Cutting the cation of [24]annulene into fragments: lower bounds in the Hubbard model

The neutral parent is C₂₄H₂₄, with the SMILES C1=CC=CC=CC=CC=CC=CC=CC=CC=CC=CC=CC=C1. Its 24 carbons, numbered in that order, have one π orbital each, and the 24 bonds are 1–2–…–24 and 1–24. The Hamiltonian is H = −t Σ hᵢⱼ + U Σ nᵢ↑nᵢ↓, where hᵢⱼ = Σσ (c†ᵢσ cⱼσ + h.c.) hops along a bond. Here t = 1 and U = 4, so energies are in units of t.

We bound E₀, the lowest energy of this finite lattice model with 23 π electrons, using interacting pieces of at most four atoms.

Bounds are rounded outwards (lower ones down, upper ones up). Gaps and percentages come from the printed numbers.

From above, the best determinant found gives −11.904 and a matrix-product state of bond dimension 300 gives E₀ ≤ −15.042, with a hopping energy of −24.0. For a lower bound, put xᵢ = nᵢ − 1 and qᵢ = xᵢ²/2. Since Σxᵢ = −1, the on-site terms equal 4Σqᵢ − 2, and any multiple μ(Σxᵢ + 1) can be subtracted. If H is cut into pieces, E₀ is at least the sum of their lowest eigenvalues, each taken over all electron numbers N and spins S (Anderson's bound).

Start with the stars (an atom and its neighbours). Each term is shared equally among those of the 24 pieces that contain it. Here μ = −1.2, which leaves a constant of −0.8. Like pieces share a row.

piece | how many | N, S | energy ≥
−0.5(h₁₂ + h₂₃) + (4/3)(q₁ + q₂ + q₃) + 0.4(x₁ + x₂ + x₃) | 24 | 2, 0 | −0.817

So E₀ ≥ −0.8 − 24×0.817 = −20.408. The pieces' ground states disagree: ⟨q₁⟩ is 0.203 in {1, 2, 24} but 0.225 in {1, 23, 24} (the symmetry-averaged trial state has 0.115). Moving a little of a term to the piece where it contributes the higher energy raises the sum.

The next table tunes the shares, then adds a free-electron piece that spans the whole graph (its minimum is −Σ|one-electron levels|), and then lets overlapping pieces trade terms Sᵢ·Sⱼ, xᵢxⱼ and longer hops that cancel in the sum. Each entry has its own tuned μ.

pieces | how many | atoms in each | equal | tuned | free piece | trades | gap/hopping energy | seconds
bonds | 24 | 2 | −29.20 | −29.20 | −25.20 | −25.20 | 42% | 0.5
stars | 24 | 3 | −19.91 | −18.87 | −18.87 | −18.87 | 16% | 0.7
connected sets of four | 24 | 4 | −19.41 | −17.67 | −17.67 | −17.27 | 9.3% | 1.1

For the connected sets of four, the three steps remove 40%, 0% and 9% of the equal shares' gap.

Here is a whole certificate on the connected sets of four, with the shares from the column “trades” rounded. Here μ = −0.41, which leaves a constant of −1.59. Copies are images under the symmetries of H. A piece's slack is its mean in the symmetry-averaged trial state less its bound.

piece | copies | N, S | energy ≥ | slack
−0.32(h₁₂ + h₃₄) − 0.06h₁₄ − 0.3h₂₃ + 2(q₂ + q₃) − 0.02(x₁ + x₄) + 0.22(x₂ + x₃) − 0.38(x₁x₂ + x₃x₄) + 0.76x₂x₃ − 0.08(S₁·S₂ + S₃·S₄) + 0.16S₂·S₃ | 24 | 4, 0 | −0.556 | 0.070
−0.06(h₁₂ + h₁,₂₄ + h₂₃ + h₃₄ + h₄₅ + h₅₆ + h₆₇ + h₇₈ + h₈₉ + h₉,₁₀ + h₁₀,₁₁ + h₁₁,₁₂ + h₁₂,₁₃ + h₁₃,₁₄ + h₁₄,₁₅ + h₁₅,₁₆ + h₁₆,₁₇ + h₁₇,₁₈ + h₁₈,₁₉ + h₁₉,₂₀ + h₂₀,₂₁ + h₂₁,₂₂ + h₂₂,₂₃ + h₂₃,₂₄) + 0.06(h₁₄ + h₁,₂₂ + h₂₅ + h₂,₂₃ + h₃₆ + h₃,₂₄ + h₄₇ + h₅₈ + h₆₉ + h₇,₁₀ + h₈,₁₁ + h₉,₁₂ + h₁₀,₁₃ + h₁₁,₁₄ + h₁₂,₁₅ + h₁₃,₁₆ + h₁₄,₁₇ + h₁₅,₁₈ + h₁₆,₁₉ + h₁₇,₂₀ + h₁₈,₂₁ + h₁₉,₂₂ + h₂₀,₂₃ + h₂₁,₂₄) + 0.01(x₁ + x₂ + x₃ + x₄ + x₅ + x₆ + x₇ + x₈ + x₉ + x₁₀ + x₁₁ + x₁₂ + x₁₃ + x₁₄ + x₁₅ + x₁₆ + x₁₇ + x₁₈ + x₁₉ + x₂₀ + x₂₁ + x₂₂ + x₂₃ + x₂₄) | 1 | free | −2.443 | 0.662

So E₀ ≥ −1.59 − 24×0.556 − 2.443 = −17.377. The slacks of all copies add up to 2.342, which is this certificate's gap up to rounding, and 72% of that lies in the piece on {1, 2, 3, 4} and its images. The best entry in the table of all the cuts gives −17.27 ≤ E₀ ≤ −15.042.